The lowest band of an electron near a hard edge in a stepped magnetic field

H = −∂²/∂x² + (−i∂/∂y − A(x))² acts in the continuum half-plane, with ψ = 0 at x = 0. The field B = A′ is 0.5 for 0 < x < 1.5, 0 for 1.5 < x < 2 and 1 for x > 2, and A(0) = 0. Enclose E, the bottom of the spectrum.

Bounds are rounded outwards (lower ones down, upper ones up), and the least values of G and the parabolas' minima are rounded down. Gaps come from the printed numbers.

Here A = ½x, 0.75 and x − 1.25 in turn. For ψ = e^(iky)f(x), the potential for f is (A − k)², with lowest level E(k). The commutator of the two velocities gives H ≥ B ≥ 0. Keeping some kinetic energy, H ≥ −0.4375∂²/∂x² + 0.75B, a potential with steps 0.375, 0 and 0.75 whose spectrum starts above 0.655.

From above, take f = 4x − x² on 0 < x < 4, and 0 elsewhere.
x | ∫f² | ∫f′² | ∫Af² | ∫A²f²
0 to 1.5 | 1503/160 | 21/2 | 6399/1280 | 51759/17920
1.5 to 2 | 3683/480 | 1/6 | 3683/640 | 11049/2560
2 to 4 | 256/15 | 32/3 | 352/15 | 3712/105
The best k is ⟨A⟩ ≈ 1.00256, with energy 0.6250 + 1.2468 − 1.0051, so E ≤ 0.867.

At k = 1, for any continuous F, expanding ∫(f′ + Ff)² ≥ 0 bounds E(k) by the least of G = F′ − F² + (A − 1)².
x | F | G | least
0 to 0.25 | −2 + 3.6x | 0.6 + 13.4x − 12.71x² | 0.600
0.25 to 0.5 | −1.37 + 1.08x | 0.2031 + 1.9592x − 0.9164x² | 0.635
0.5 to 0.75 | −1.21 + 0.76x | 0.2959 + 0.8392x − 0.3276x² | 0.633
0.75 to 1 | −1.12 + 0.64x | 0.3856 + 0.4336x − 0.1596x² | 0.621
1 to 1.25 | −1.08 + 0.6x | 0.4336 + 0.296x − 0.11x² | 0.619
1.25 to 1.5 | −1.08 + 0.6x | 0.4336 + 0.296x − 0.11x² | 0.630
1.5 to 1.75 | −1.08 + 0.6x | −0.5039 + 1.296x − 0.36x² | 0.630
1.75 to 2 | −1.01 + 0.56x | −0.3976 + 1.1312x − 0.3136x² | 0.610
2 to 2.25 | −1.25 + 0.68x | 4.18 − 2.8x + 0.5376x² | 0.601
2.25 to 2.5 | −1.43 + 0.76x | 3.7776 − 2.3264x + 0.4224x² | 0.601
2.5 to 2.75 | −1.53 + 0.8x | 3.5216 − 2.052x + 0.36x² | 0.601
2.75 to 3 | −1.64 + 0.84x | 3.2129 − 1.7448x + 0.2944x² | 0.627
3 to 3.25 | −1.64 + 0.84x | 3.2129 − 1.7448x + 0.2944x² | 0.628
3.25 to 3.5 | −1.51 + 0.8x | 3.5824 − 2.084x + 0.36x² | 0.611
above 3.5 | −1.86 + 0.9x | 2.5029 − 1.152x + 0.19x² | 0.798
So E(1) ≥ 0.600, against an uncertified estimate of 0.767. That is weaker than the commutator bound.

Outside −2.5 ≤ k ≤ 3.25, |A − k| ≥ 2.5 for 0 ≤ x ≤ 2. Any zero of A − k then has 2.5 magnetic lengths of uniform field on each side. Cut out with Neumann ends, that oscillator starts above 0.98|B|, and the potential is higher everywhere else, so E(k) ≥ 0.98. In between, E(k) − k² is a minimum of functions linear in k, so it's concave and lies above its chords. Fine step potentials bound E(k) at each node:
k | E(k) ≥ | parabola below E back to the last node (rounded) | its minimum
−2.5 | 10.778 | – | –
0.3 | 1.086 | k² − 1.2614k + 1.3744 | 1.086 at 0.3
0.9 | 0.773 | k² − 1.7217k + 1.5125 | 0.771 at 0.86
1 | 0.766 | k² − 1.9700k + 1.7360 | 0.765 at 0.99
1.06 | 0.767 | k² − 2.0433k + 1.8093 | 0.765 at 1.022
1.2 | 0.780 | k² − 2.1671k + 1.9406 | 0.766 at 1.08
1.5 | 0.845 | k² − 2.4833k + 2.3200 | 0.778 at 1.24
2.1 | 0.965 | k² − 3.4000k + 3.6950 | 0.805 at 1.70
2.7 | 0.996 | k² − 4.7483k + 6.5265 | 0.889 at 2.37
3.25 | 0.999 | k² − 5.94455k + 9.75627 | 0.921 at 2.97
The weakest stretch, 1 to 1.06, gives E ≥ 0.765.

Finite elements at k = 1.017 give E ≤ 0.766448. Adding nodes where the bound is weakest, with each E(k) bounded to five places:
nodes | weakest k | lower | gap/max abs(B) | seconds
2 | 1.23 | −3.1 | 3.9 | 0.6
4 | 1.46 | 0.55 | 0.22 | 1
7 | 1.17 | 0.737 | 0.029 | 1
11 | 0.98 | 0.76630 | 1.5e-4 | 2
13 | 1.01 | 0.766367 | 8.1e-5 | 2
With 13 nodes, the parabolas stay above the unrounded upper bound outside [1, 1.03], so any minimizing k lies there.

At k = 1.017, ⟨x⟩ ≈ 2.04, ⟨(A − k)²⟩ ≈ 0.247 and E″ ≈ 0.96, and the regions hold 0.2461, 0.2425 and 0.5114 of the state (uncertified). The band dips at least 0.233 below the bulk Landau level 1.